Euler–Rayleigh sums for a confined well in two dimensions

A particle in two dimensions is kept in r < 1, with ∂ψ/∂n = −4ψ at r = 1. It has H = p² − λv, with ħ = 1 and v = r²(1 − r²). Enclose the coupling λ₁ above which it has a negative level with angular momentum ℓ = 1. Also bound the next such coupling λ₂ with the same symmetry.

Bounds are rounded outwards (lower ones down, upper ones up). Gaps and percentages come from the rounded numbers as printed.

Writing ψ = re^(iθ)f(r) makes f a radial function in 4 dimensions, with ∇²f = f″ + 3f′/r and weight r³. The wall sets f′(1) = −5f(1). The regular solution of −∇²f = λvf is Σ(−λ)ᵏfₖ, with f₀ = 1, and each rⁿ in vfₖ puts rⁿ⁺²/((n + 2)(n + 4)) into fₖ₊₁. With cₖ = fₖ(1) + fₖ′(1)/5, Σ(−λ)ᵏcₖ is entire of order ½ and equals Π(1 − λ/λⱼ). Newton's identities give sₖ = Σλⱼ⁻ᵏ, and sₖ^(−1/k) < λ₁ < sₖ₋₁/sₖ.

Order 1:
  f₁ = r⁴/24 − r⁶/48
  c₁ = 3/40 − 11/240 = 7/240
  s₁ = c₁ = 7/240
so λ₁ ≥ 34.2.

Order 2:
  f₂ = r⁸/1920 − r¹⁰/1920 + r¹²/8064
  c₂ = 13/9600 − 1/640 + 17/40320 = 43/201600
  s₂ = c₁s₁ − 2c₂ = 49/57600 − 43/100800 = 19/44800
so λ₁ ≥ 48.5 and λ₁ ≤ 68.8.

Order 3:
  f₃ = r¹²/322560 − r¹⁴/215040 + 13r¹⁶/5806080 − r¹⁸/2903040
  c₃ = 17/1612800 − 19/1075200 + 13/1382400 − 23/14515200 = 1/1451520
  s₃ = c₁s₂ − c₂s₁ + 3c₃ = 19/1536000 − 43/6912000 + 1/483840 = 53/6451200
so λ₁ ≥ 49.55 and λ₁ ≤ 51.63.

So 49.55 ≤ λ₁ ≤ 51.63, a gap of 4.2% of λ₁ itself. Numerically (uncertified) λ₁ ≈ 49.690. On the same scale the lower bounds 34.20, 48.50 and 49.55 miss it by 31%, 2.4% and 0.28%, and the upper bounds 68.80 and 51.63 by 38% and 3.9%.

Removing the first term from s₂, which works best, gives λ₂ ≥ (19/44800 − 1/51.63²)^(−1/2) ≥ 142.9, against about 255.5 (uncertified).